The anatomy of a DQG certificate for the H₆²⁺ chain at 1.6 Å, (4e, 6o)

The 6 protons lie in order on a line, with the spacing 1.6 Å. H is the Coulomb Hamiltonian of 4 electrons in all 6 orbitals of STO-6G, taken as natural orbitals of the lowest ¹Ag. This finite model is defined by its integrals in double precision, and its lower bounds say nothing about the continuum.

Orbitals (D2h labels; main atomic weights):
1 (ag): σ; H3/H4 1s 57%, H2/H5 1s 32%
2 (b₁u): σ; H2/H5 1s 49%, H1/H6 1s 34%
3 (ag): mixed σ; H3/H4 1s 40%, H1/H6 1s 36%
4 (b₁u): σ*; H3/H4 1s 77%, H1/H6 1s 20%
5 (b₁u): σ*; H2/H5 1s 49%, H1/H6 1s 46%
6 (ag): σ*; H1/H6 1s 52%, H2/H5 1s 45%

The determinant Φ with occupations |220000⟩ lies at −1.8950 hartree. E is H's lowest singlet eigenvalue, in millihartree (mEh) from there, and −E will be called the correlation energy. Which spin and symmetry blocks of the D, Q and G conditions carry the lower bound, and which squares hold its slack?

Energy bounds are rounded outwards (lower ones down, upper ones up). The gaps and percentages that follow come from the printed numbers, except the channels' shares in Φ and Ψ, which are rounded to add up to 100%.

⟨H⟩ is linear in the one- and two-electron density matrices (the moments), so its minimum under conditions that every state obeys is a lower bound, here certified in interval arithmetic. The minimizing moments are called the optimum. With annihilators a, occupations n = a†a and their total N, ⟨B†B⟩ ≥ 0 for any linear combination B of monomials aa (D), a†a† (Q) or a†a (G). For aaa (T1) or a†aa (T2), the three-electron terms cancel in ⟨B†B + BB†⟩ ≥ 0. T2′ is ⟨B†B + CC†⟩ ≥ 0, where C is of type a†aa and B adds single annihilators to it. The moments are spin-invariant, and obey the sum rules ⟨X(N − 4)⟩ = ⟨XS_z⟩ = 0 for X = 1 or a†a. So the 4 electrons form 3 singlet and 3 triplet pairs, and the 8 holes 10 and 18. The singlet operators are P(p,q) = (a_p↑a_q↓ + a_q↑a_p↓)/√2, P(p,p) = a_p↑a_p↓ and C(p,q) = (a†_p↑a_q↑ + a†_p↓a_q↓)/√2, and the triplets are represented by R(p,q) = a_p↑a_q↑ and M(p,q) = a†_p↑a_q↓. Each condition thus splits into a singlet and a triplet channel, which are matrices with a row for each operator.

Full CI (57 ¹Ag functions) gives a state Ψ with the leading weights |220000⟩ 0.721, |202000⟩ 0.099, |111100⟩ 0.086, |020200⟩ 0.027, |022000⟩ 0.017, |110011⟩ 0.012 and occupations 1.769, 1.643, 0.351, 0.168, 0.035, 0.033. Ψ proves E ≤ −175.558 and is numerically exact, so a lower bound's gap to that is its own slack. DQG gives E ≥ −190.69 in 0.04 s, a gap of 15.132 mEh, or 8.6% of the correlation energy.

The multipliers found write H − L = Σ w B†B, with L the bound and w ≥ 0 in mEh, up to the sum rules and the spin average. So in Φ the squares add up to −L = 190.69 mEh. These are the largest, with the leading terms of each normalized B (all such details are uncertified).
block | terms of B that annihilate Φ | its other terms | w | ⟨B†B⟩ in Φ | product
D singlet Ag | 0.65 P(4,4) − 0.37 P(2,4) − 0.32 P(4,5) + … | 0.22 P(1,1) + 0.14 P(2,2) | 457 | 0.070 | 32.0
G singlet Ag | 0.65 C(1,3) + 0.45 C(2,4) + 0.24 C(3,6) + … | 0.27 C(3,1) + 0.19 C(4,2) + 0.15 C(2,2) − 0.15 C(1,1) + … | 286 | 0.11 | 31.5
D singlet B₁u | 0.50 P(3,4) + 0.49 P(5,6) − 0.47 P(1,4) + … | 0.26 P(1,2) | 436 | 0.068 | 29.6
D singlet Ag | 0.47 P(6,6) + 0.44 P(3,6) + 0.39 P(5,5) + … | 0.16 P(2,2) + 0.05 P(1,1) | 653 | 0.030 | 19.6
That is 59% of the sum.

In Ψ they add up to the gap, and the bound would be exact if every B annihilated Ψ. These are the largest there.
block | terms of B that annihilate Φ | its other terms | w | ⟨B†B⟩ in Ψ | product
G singlet Ag | 0.65 C(1,3) + 0.45 C(2,4) + 0.24 C(3,6) + … | 0.27 C(3,1) + 0.19 C(4,2) + 0.15 C(2,2) − 0.15 C(1,1) + … | 286 | 0.0093 | 2.66
G singlet B₁u | 0.42 C(3,4) + 0.42 C(1,2) + 0.36 C(2,3) + … | 0.14 C(3,2) − 0.05 C(5,1) − 0.05 C(6,2) − 0.03 C(4,1) | 534 | 0.0034 | 1.82
Q singlet B₁u | 0.76 P†(1,2) + 0.57 P†(2,3) − 0.16 P†(1,4) + … | 0.23 P†(3,4) + 0.08 P†(5,6) − 0.04 P†(3,5) + … | 117 | 0.014 | 1.64
Q singlet Ag | 0.65 P†(1,1) + 0.63 P†(2,2) + … | 0.37 P†(3,3) + 0.15 P†(4,4) + 0.06 P†(5,5) + … | 114 | 0.011 | 1.25
That is 49% of the sum.

Each channel's share of those two sums, over all its squares before rounding, and the bound without it:
channel | rows | in Φ | in Ψ | E ≥ without it | factor on the gap
D singlet | 21 | 52% | 13% | −320.8 | ×9.60
D triplet | 15 | < 1% | 9% | −198.5 | ×1.52
Q singlet | 21 | 14% | 25% | −195.7 | ×1.33
Q triplet | 15 | < 1% | < 1% | −190.69 | ×1.00
G singlet | 36 | 29% | 39% | −357.8 | ×12.0
G triplet | 36 | 5% | 14% | −192.51 | ×1.12

Without the G singlet, the optimum violates G, for example on orbitals 1, 2 [σ], 3 [mixed σ] and 4 [σ*]. Take B₁ = a†₂↓a₁↓, B₂ = a†₁↑a₂↑ and B₃ = a†₃↓a₄↓.
rounded mean of | Ψ | optimum
B₁†B₁ = n₁↓(1−n₂↓) = n₁↓ − n₁↓n₂↓ | 0.158 | 0.267
B₂†B₂ = (1−n₁↑)n₂↑ = n₂↑ − n₁↑n₂↑ | 0.095 | 0.152
B₃†B₃ = (1−n₃↓)n₄↓ = n₄↓ − n₃↓n₄↓ | 0.069 | 0.109
B₁†B₂ = a†₁↓a₂↓a†₁↑a₂↑ = a†₁↑a†₁↓a₂↓a₂↑ | 0.051 | −0.184
B₁†B₃ = a†₁↓a₂↓a†₃↓a₄↓ = a†₁↓a†₃↓a₄↓a₂↓ | −0.048 | −0.134
B₂†B₃ = a†₂↑a₁↑a†₃↓a₄↓ = a†₂↑a†₃↓a₄↓a₁↑ | −0.016 | −0.081
For B = B₁ + B₂ + B₃, the last column gives ⟨B†B⟩ = 0.267 + 0.152 + 0.109 − 2×0.184 − 2×0.134 − 2×0.081 = −0.270, against 0.296 in Ψ.

Without the D singlet, the optimum violates D, for example on orbitals 2 [σ], 3 [mixed σ] and 5 [σ*]. Take B₁ = a₂↓a₂↑, B₂ = a₃↓a₃↑ and B₃ = a₅↓a₅↑.
rounded mean of | Ψ | optimum
B₁†B₁ = n₂↑n₂↓ | 0.770 | 0.445
B₂†B₂ = n₃↑n₃↓ | 0.128 | 0.221
B₃†B₃ = n₅↑n₅↓ | 0.009 | 0.027
B₁†B₂ = a†₂↑a†₂↓a₃↓a₃↑ | −0.286 | −0.241
B₁†B₃ = a†₂↑a†₂↓a₅↓a₅↑ | −0.073 | −0.130
B₂†B₃ = a†₃↑a†₃↓a₅↓a₅↑ | 0.030 | −0.040
For B = B₁ + B₂ + B₃, the last column gives ⟨B†B⟩ = 0.445 + 0.221 + 0.027 − 2×0.241 − 2×0.130 − 2×0.040 = −0.129, against 0.249 in Ψ.

Without the D triplet, the optimum violates D, for example on orbitals 2 [σ] and 6 [σ*]. For B = a₆↑a₂↑, B†B = n₂↑n₆↑ has the mean 0.006 in Ψ, but −0.011 in that optimum.

Without the Q singlet, the optimum violates Q, for example on orbitals 1, 2 [σ] and 3 [mixed σ]. Take B₁ = a†₃↑a†₃↓, B₂ = a†₂↑a†₂↓ and B₃ = a†₁↑a†₁↓.
rounded mean of | Ψ | optimum
B₁†B₁ = (1−n₃↑)(1−n₃↓) = 1 − n₃↑ − n₃↓ + n₃↑n₃↓ | 0.777 | 0.694
B₂†B₂ = (1−n₂↑)(1−n₂↓) = 1 − n₂↑ − n₂↓ + n₂↑n₂↓ | 0.126 | 0.181
B₃†B₃ = (1−n₁↑)(1−n₁↓) = 1 − n₁↑ − n₁↓ + n₁↑n₁↓ | 0.064 | 0.099
B₁†B₂ = a₃↓a₃↑a†₂↑a†₂↓ = a†₂↑a†₂↓a₃↓a₃↑ | −0.286 | −0.307
B₁†B₃ = a₃↓a₃↑a†₁↑a†₁↓ = a†₁↑a†₁↓a₃↓a₃↑ | −0.119 | −0.173
B₂†B₃ = a₂↓a₂↑a†₁↑a†₁↓ = a†₁↑a†₁↓a₂↓a₂↑ | 0.051 | −0.046
For B = B₁ + 2B₂ + 2B₃, the last column gives ⟨B†B⟩ = 0.694 + 4×0.181 + 4×0.099 − 4×0.307 − 4×0.173 − 8×0.046 = −0.474, against 0.325 in Ψ.

Without the G triplet, the optimum violates G, for example on orbitals 1, 2 [σ], 3 [mixed σ] and 4 [σ*]. Take B₁ = a†₄↑a₁↓, B₂ = a†₃↑a₂↓ and B₃ = a†₁↑a₄↓.
rounded mean of | Ψ | optimum
B₁†B₁ = n₁↓(1−n₄↑) = n₁↓ − n₁↓n₄↑ | 0.8677 | 0.8491
B₂†B₂ = n₂↓(1−n₃↑) = n₂↓ − n₂↓n₃↑ | 0.7870 | 0.7653
B₃†B₃ = (1−n₁↑)n₄↓ = n₄↓ − n₁↑n₄↓ | 0.0669 | 0.0758
B₁†B₂ = a†₁↓a₄↑a†₃↑a₂↓ = −a†₁↓a†₃↑a₄↑a₂↓ | 0.0809 | 0.0388
B₁†B₃ = a†₁↓a₄↑a†₁↑a₄↓ = −a†₁↑a†₁↓a₄↓a₄↑ | 0.1723 | 0.2057
B₂†B₃ = a†₂↓a₃↑a†₁↑a₄↓ = −a†₁↑a†₂↓a₄↓a₃↑ | 0.1618 | 0.1542
For B = 3B₁ + 2B₂ − 12B₃, the last column gives ⟨B†B⟩ = 9×0.8491 + 4×0.7653 + 144×0.0758 + 12×0.0388 − 72×0.2057 − 48×0.1542 = −0.1281, against 1.3897 in Ψ.

Dropping a single symmetry block of G gives these lower bounds, and factors on the gap.
symmetry | rows | singlet | triplet
Ag | 18 | −242.2 (×4.40) | −191.42 (×1.05)
B₁u | 18 | −346.4 (×11.3) | −192.01 (×1.09)

Adding three-index channels to DQG, one at a time:
added | rows | E ≥ | gap closed | seconds
T1 doublet | 70 | −181.23 | 63% | 0.08
T1 quartet | 20 | −190.69 | 0% | 0.06
T2′ doublet | 222 | −176.788 | 92% | 0.4
T2′ quartet | 90 | −182.52 | 54% | 0.08
all four | 402 | −176.238 | 96% | 0.4